Replacing the long-range repulsion in a C₁₀H₁₀ hydrocarbon with one square by a short-range lower bound

The molecule is C₁₀H₁₀, with the SMILES C=CC=CC=CC1=CC=C1. Its 10 carbons, numbered in that order, have one π orbital each, and the 10 bonds are 1–2–…–10 and 7–10. The Hamiltonian is H = −Σ tᵢⱼhᵢⱼ + U Σ nᵢ↑nᵢ↓ + Σ Vᵢⱼ(nᵢ − 1)(nⱼ − 1), where hᵢⱼ = Σσ (c†ᵢσ cⱼσ + h.c.) hops along a bond. The hopping tᵢⱼ is 2.6 eV on 1–2, 3–4 and 5–6, 2.2 eV on 2–3, 4–5 and 6–7, and 2.4 eV on the other bonds, with U = 11.26 eV. The geometry is idealized as flat, with bonds of 1.4 Å, regular rings, radial bonds from the rings and 120° angles in the chains; 1–2–3–4, 2–3–4–5, 3–4–5–6, 4–5–6–7 and 5–6–7–10 are trans. The last sum has each pair of atoms once. At r Å apart, Vᵢⱼ is Ohno's form U/√(1 + (Ur/14.4)²) rounded to 0.01 eV, which at the shortest distances gives 7.59 eV at 1.40 Å, 6.11 eV at 1.98 Å and 5.25 eV at 2.425 Å.

E₀ is the lowest energy of this finite Pariser–Parr–Pople model with 10 π electrons. How much of the repulsion can a short-range model keep, while staying below it as an operator?

Bounds are rounded outwards (lower ones down, upper ones up), and the uniform repulsion W is rounded down. Errors come from the printed numbers.

Up to one-body terms the repulsion is ½Σᵢⱼ Vᵢⱼnᵢnⱼ, with Vᵢᵢ = U. Some of its rows are:
atom 1: 11.26, 7.59, 5.25, 3.67, 2.87, 2.31, 1.95, 1.83, 1.58, 1.65
atom 2: 7.59, 11.26, 7.59, 5.25, 3.67, 2.87, 2.31, 2.10, 1.79, 1.91
atom 3: 5.25, 7.59, 11.26, 7.59, 5.25, 3.67, 2.87, 2.60, 2.13, 2.27
atom 4: 3.67, 5.25, 7.59, 11.26, 7.59, 5.25, 3.67, 3.08, 2.50, 2.79
atom 5: 2.87, 3.67, 5.25, 7.59, 11.26, 7.59, 5.25, 4.30, 3.24, 3.60
atom 6: 2.31, 2.87, 3.67, 5.25, 7.59, 11.26, 7.59, 4.99, 3.98, 4.99
atom 7: 1.95, 2.31, 2.87, 3.67, 5.25, 7.59, 11.26, 7.59, 6.11, 7.59
atom 8: 1.83, 2.10, 2.60, 3.08, 4.30, 4.99, 7.59, 11.26, 7.59, 6.11

Put xᵢ = nᵢ − 1, so that Σxᵢ = 0; all eigenvalues below are on such neutral vectors. If V − W is positive semidefinite on them, dropping ½x·(V − W)x can only lower the energy. This is Onsager's argument, and it leaves the repulsion W and a one-body potential. The simpler model's ground state, tried in the full H, also gives an upper bound. A uniform on-site W can be as large as V's least eigenvalue, 1.917 eV, whose charge pattern is (0.01, 0.02, 0.002, −0.05, 0.21, −0.37, 0.63, −0.41, 0.33, −0.37). With W = 1.91 eV, the dropped term's mean in H's numerical ground state is spread over V's eigenvectors as follows.

eigenvalue v | ⟨x²⟩ along it | ½(v − 1.91)⟨x²⟩
1.917 | 0.5135 | 0.002
2.452 | 0.6547 | 0.177
2.719 | 0.5329 | 0.216
3.351 | 0.4549 | 0.328
4.621 | 0.3942 | 0.534
5.208 | 0.2861 | 0.472
7.080 | 0.2064 | 0.534
12.346 | 0.1072 | 0.559
22.534 | 0.0355 | 0.366

A small semidefinite program then chooses, for each of three ranges, a W that is positive semidefinite on neutral vectors and makes that mean nearly least, and V − W ⪰ 0 is checked exactly after rounding. The table has each entry where some W isn't 0.

atom or pair | V | W on-site | W up to one bond | W up to two bonds
1 | 11.26 | 6.21 | 4.11 | 8.61
2 | 11.26 | 0.38 | 3.89 | 7.16
3 | 11.26 | 3.38 | 3.80 | 7.15
4 | 11.26 | 2.03 | 2.24 | 5.35
5 | 11.26 | 1.91 | 4.20 | 5.55
6 | 11.26 | 3.19 | 5.11 | 5.43
7 | 11.26 | 0.19 | 1.94 | 6.42
8 | 11.26 | 1.96 | 5.44 | 5.67
9 | 11.26 | 2.50 | 7.48 | 7.47
10 | 11.26 | 2.79 | 4.03 | 7.44
1–2 | 7.59 | 0 | 0.67 | 4.31
2–3 | 7.59 | 0 | 1.19 | 3.70
3–4 | 7.59 | 0 | 0.16 | 2.72
4–5 | 7.59 | 0 | 0.71 | 2.27
5–6 | 7.59 | 0 | 1.61 | 2.11
6–7 | 7.59 | 0 | 1.18 | 2.45
7–8 | 7.59 | 0 | 0.20 | 2.63
7–10 | 7.59 | 0 | −0.29 | 3.44
8–9 | 7.59 | 0 | 2.93 | 3.08
9–10 | 7.59 | 0 | 2.34 | 3.85
1–3 | 5.25 | 0 | 0 | 2.19
2–4 | 5.25 | 0 | 0 | 0.69
3–5 | 5.25 | 0 | 0 | 0.96
4–6 | 5.25 | 0 | 0 | 0.68
5–7 | 5.25 | 0 | 0 | 0.67
6–8 | 4.99 | 0 | 0 | −0.14
6–10 | 4.99 | 0 | 0 | 0.73
7–9 | 6.11 | 0 | 0 | 2.19
8–10 | 6.11 | 0 | 0 | 1.52

Each interacting model's energy is certified by Barta's inequality in Lieb's cone of spin-reflection-positive states, in about 0.1 s. The best determinant found, which breaks spin symmetry with |n↑ − n↓| up to 0.65, gives −19.292 eV, which is 1.230 eV above the last row's upper bound. Errors are measured from that bound, as shares of this correlation energy.

W | largest eigenvalue of V − W | dropped term's mean in H's state | Σ⟨nᵢ↑nᵢ↓⟩ in the simpler model | E₀ ≥ | E₀ ≤ | lower bound's error
none (Hartree) | 22.53 | 6.230 | degenerate | −28.467 | – | 646%
uniform on-site | 20.62 | 3.188 | 1.99 | −24.353 | −19.609 | 311%
on-site | 20.21 | 2.326 | 1.89 | −23.395 | −19.688 | 234%
up to one bond | 16.75 | 1.155 | 1.75 | −21.884 | −20.222 | 111%
up to two bonds | 7.85 | 0.378 | 1.64 | −20.921 | −20.500 | 32%
all of V | 0.00 | 0.000 | 1.59 | −20.523 | −20.522 | –

Cutting V off in the fluctuations x, while keeping the one-body potential, isn't safe. Taking U alone or U and the bonds' Vᵢⱼ as W leaves least eigenvalues of −9.34 and −9.63 eV in V − W, and gives energies of about −12.258 and −29.665 eV, the first of which is above E₀.